A one-dimensional cluster ABC with contact forces

The real line holds one particle A of mass 2, one particle B of mass 1 and a fixed centre C. H = Σpᵢ²/2mᵢ + Σgᵢⱼδ(xᵢ − xⱼ) over three pairs (ħ = 1), where g(AB) = −2, g(AC) = −1 and g(BC) = −1. Is ABC stable, and where is the bottom E of its spectrum?

Decimal bounds, including those on the margin of stability, are rounded outwards (lower ones down, upper ones up). Percentages come from the printed bounds.

A pair of reduced mass μ has the cusp exp(−κ|x|), with κ = −μg: κ(AB) = 2 × 2/3 = 4/3, κ(AC) = 1 × 2 = 2 and κ(BC) = 1 × 1 = 1. So AB is bound at −½ × 4/3 × 2 = −4/3, AC is bound at −½ × 2 × 1 = −1 and BC is bound at −½ × 1 × 1 = −1/2.

Share each particle's kinetic energy equally among its attractive pairs (two for A, two for B), which then have reduced masses μ(AB) = 4/3, μ(AC) = 4 and μ(BC) = 2. That gives E ≥ −Σμg²/2 = −17/3 ≥ −5.6667.

Barta: E is at least the least Hψ/ψ of any positive ψ. The product ψ of the three cusps cancels every δ, and decays in each gap at the rate a = Σκ of the pairs spanning it. With vᵢ = −∂ᵢ ln ψ/mᵢ, the three orderings up to reflection have
ordering | a | v | Hψ/ψ = −Σ½mv² | probability
ABC | 10/3, 3 | −5/3, 1/3, 0 | −25/9 − 1/18 = −17/6 | 7/26
ACB | 10/3, 7/3 | −5/3, 0, 7/3 | −25/9 − 49/18 = −11/2 | 9/26
BAC | 7/3, 3 | −7/3, −1/3, 0 | −49/18 − 1/9 = −17/6 | 5/13
The least value, in ACB, proves E ≥ −11/2 = −5.5000. The probabilities go as 1/Πa, and averaging gives E ≤ −293/78 ≤ −3.7564.

The v need not be a gradient. Squaring ∂ᵢ + mᵢvᵢ proves E ≥ −max Σ½mv² whenever the separation speeds of two neighbours, before and after their exchange, add up to at least −2g: 4 for AB, 2 for AC and 2 for BC. The centre C keeps v = 0. The optimum rounds to this, with v reversed and negated in mirror images.
ordering | v | Σ½mv²
ABC | −1.97, −0.04, 0 | 3.8817
ACB | −1.4, 0, 1.96 | 3.8808
BAC | −2.67, −0.6, 0 | 3.92445
In ACB, for instance, AC has 1.4 + 0.6 = 2 with CAB and CB has 1.96 + 0.04 = 2 with ABC. Hence E ≥ −3.92445.

For an upper bound, let the rate in a gap depend freely on the two groups that it separates: a = 3.3 for A–BC, 2.3 for B–AC and 3.4 for C–AB.
ordering | probability, rounded to sum to 1 | v | Σ½mv² | contacts Σga
ABC | 0.2555 | −1.65, −0.1, 0 | 2.728 | −6.6 − 3.4 = −10
ACB | 0.3778 | −1.65, 0, 2.3 | 5.368 | −3.3 − 2.3 = −5.6
BAC | 0.3667 | −2.3, −0.55, 0 | 2.948 | −4.6 − 3.4 = −8
The unrounded entries give E ≤ −3.7989, and sums of 3, 8 and 24 such functions give −3.8131, −3.8383 and −3.8450 (0.60 s).

Against E ≤ −3.8450, relative gaps are 47% for shared kinetic energy, 43% for Barta and 1.3% for the unrounded v, whose bound is −3.8954 (5 ms). Uncertified, the optimum's multipliers (and the trial state) give probability 0.450 (0.412) to ACB, 0.328 (0.347) to BAC and 0.222 (0.241) to ABC, while ⟨δ⟩ is 1.75 (1.72) for AB, 2.53 (2.52) for AC and 1.77 (1.74) for BC.

Thresholds are −4/3 for C + AB, −1 for B + AC and −1/2 for A + BC. So ABC is stable, by at least 2.5116 and at most 2.5621, against C + AB.